Young-diagram inequalities for the SU(5) J₁–J₂–J₃ chain

For each n ∈ ℤ, the site aₙ has five states (colours), P swaps two sites, and

H = Σₙ [P(aₙ, aₙ₊₁) + P(aₙ, aₙ₊₂) + P(aₙ, aₙ₊₃)].

Bound the ground-state energy per site, e, in exact rationals.

Bounds are rounded outwards (lower ones down, upper ones up), but values after ≈ are rounded to the nearest. The gap and percentages come from the printed bounds.

Averaged over n, let x = ⟨P(aₙ, aₙ₊₁)⟩, y = ⟨P(aₙ, aₙ₊₂)⟩ and z = ⟨P(aₙ, aₙ₊₃)⟩, so that e = x + y + z. A block here is two groups of sites, with one coupling inside each and one between them. The sum P(A) of all swaps in a group equals Σ(column − row) over the boxes of its Young diagram, which has at most five rows and is written by row lengths. The swaps across are P(A; B) = P(A ∪ B) − P(A) − P(B), and α⊗β → γ gives the diagrams of A, B and A ∪ B. A block's lowest level is a linear inequality on the means, and a linear program combines these.

Single bonds give x ≥ −1, y ≥ −1 and z ≥ −1, so e ≥ −1 − 1 − 1 = −3. Such blocks of three, four or five gain nothing in x, y and z alone.

Blocks of up to six sites:
- 2P(a₁, a₃; a₂) − P(a₁, a₃) is least for [11]⊗[1] → [111], at 2(−3 + 1) − (−1) = −3, tied with [2]⊗[1] → [21], so 4x − y ≥ −3.
- P(a₁, a₂, a₅, a₆; a₃, a₄) − P(a₃, a₄) is least for [1111]⊗[2] → [21111], at (−9 + 6 − 1) − 1 = −5, tied with [211]⊗[11] → [21111], [211]⊗[2] → [2211] and [22]⊗[2] → [222], so x + 4y + 2z ≥ −5 (the last optimum had −7).
- P(a₁, a₂, a₃, a₅, a₇; a₄) is least for [2111]⊗[1] → [21111], at −9 + 5 = −4, so 2x + y + 2z ≥ −4 (was −5).
Then e = (1/22)(4x − y) + (2/11)(x + 4y + 2z) + (7/22)(2x + y + 2z) ≥ −3/22 − 10/11 − 14/11 = −51/22 ≈ −2.3182. An optimal point is x = −10/11, y = −7/11, z = −17/22.

Bring in the uncoupled p = ⟨P(aₙ, aₙ₊₅)⟩, which must cancel in the end:
- P(a₁, a₃, a₅; a₂, a₄, a₆) is least for [111]⊗[21] → [21111], at −9 + 3 − 0 = −6, tied with [21]⊗[111] → [21111], so 5x + 3z + p ≥ −6.
- 2P(a₁, a₆; a₃) − P(a₁, a₆) is least for [11]⊗[1] → [111], at 2(−3 + 1) − (−1) = −3, tied with [2]⊗[1] → [21], so 2y + 2z − p ≥ −3.
Then e = (3/59)(4x − y) + (12/59)(x + 4y + 2z) + (7/59)(5x + 3z + p) + (7/59)(2y + 2z − p) ≥ −9/59 − 60/59 − 42/59 − 21/59 = −132/59 ≈ −2.2373. An optimal point is x = −55/59, y = −43/59, z = −34/59, p = 23/59.

Bring in the uncoupled q = ⟨P(aₙ, aₙ₊₄)⟩, which must cancel in the end:
- 3P(a₁, a₂, a₆; a₃) − P(a₁, a₂, a₆) is least for [111]⊗[1] → [1111], at 3(−6 + 3) − (−3) = −6, tied with [21]⊗[1] → [211] and [3]⊗[1] → [31], so 2x + 3y + 3z − p − q ≥ −6.
- P(a₁, a₂, a₃, a₄, a₅, a₆) is least in [21111], at −1 − 2 − 3 − 4 + 1 = −9, so 5x + 4y + 3z + p + 2q ≥ −9.
Then e = (3/29)(x + 4y + 2z) + (3/29)(2x + 3y + 3z − p − q) + (3/58)(5x + 4y + 3z + p + 2q) + (5/58)(5x + 3z + p) + (1/29)(2y + 2z − p) ≥ −15/29 − 18/29 − 27/58 − 15/29 − 3/29 = −129/58 ≈ −2.2241. An optimal point is x = −25/29, y = −41/58, z = −19/29, p = 8/29, q = −5/58.

All two-group blocks of up to six among seven consecutive sites, with 6 unknowns, stay at −129/58. The uncoupled p and q were picked with hindsight, by trying subsets of the means in this program's certificate.

From above, take products of antisymmetrized blocks. A swap is −1 inside one, and between blocks its mean is the chance of equal colours. Periods of 1, 2, 3, 4 and 5 sites were searched.
- Single sites, repeated every four sites: give colour 1 to a₁, colour 2 to a₂, colour 3 to a₃ and colour 4 to a₄. Then x = 0, y = 0 and z = 0, so e ≤ 0.
- Pairs, repeated every five sites: antisymmetrize a₂a₃ in colours {1, 2} and a₄a₅ in colours {3, 4}; give colour 5 to a₁. Then x = (3×0 − 2×1)/5 = −2/5, y = 0 and z = 0, so e ≤ −2/5 = −0.4.
- Up to five sites, repeated every five sites: antisymmetrize a₁a₂a₃a₄a₅ in a singlet. Then x = (−4×1 + 1/5)/5 = −19/25, y = (−3×1 + 2×1/5)/5 = −13/25 and z = (−2×1 + 3×1/5)/5 = −7/25, so e ≤ −39/25 = −1.56.

Numerically, weighted clusters of 7 sites certify e ≥ −2.00001 (0.2 s), and a matrix-product state of bond dimension 32 certifies e ≤ −1.602 (11 s). The gap between the rational bounds −129/58 and −39/25 is 0.664, about 30% of the best upper bound's depth below the infinite-temperature energy of 0.6.

The matrix-product state has x = −0.787, y = −0.539, z = −0.278, p = 0.264 and q = 0.058 (uncertified).

With coupling J on the z bonds, e = x + y + Jz. Keep to coupled pairs. Other blocks then matter too:
- 2P(a₁, a₄; a₂) − P(a₁, a₄) is least for [11]⊗[1] → [111], at 2(−3 + 1) − (−1) = −3, tied with [2]⊗[1] → [21], so 2x + 2y − z ≥ −3.

J | optimal x, y, z | e ≥
0 to 10/17 | −35/37, −29/37, −17/37 | −64/37 − (17/37)J
10/17 to 8/7 | −10/11, −7/11, −17/22 | −17/11 − (17/22)J
8/7 to 4 | −5/7, −4/7, −1 | −9/7 − J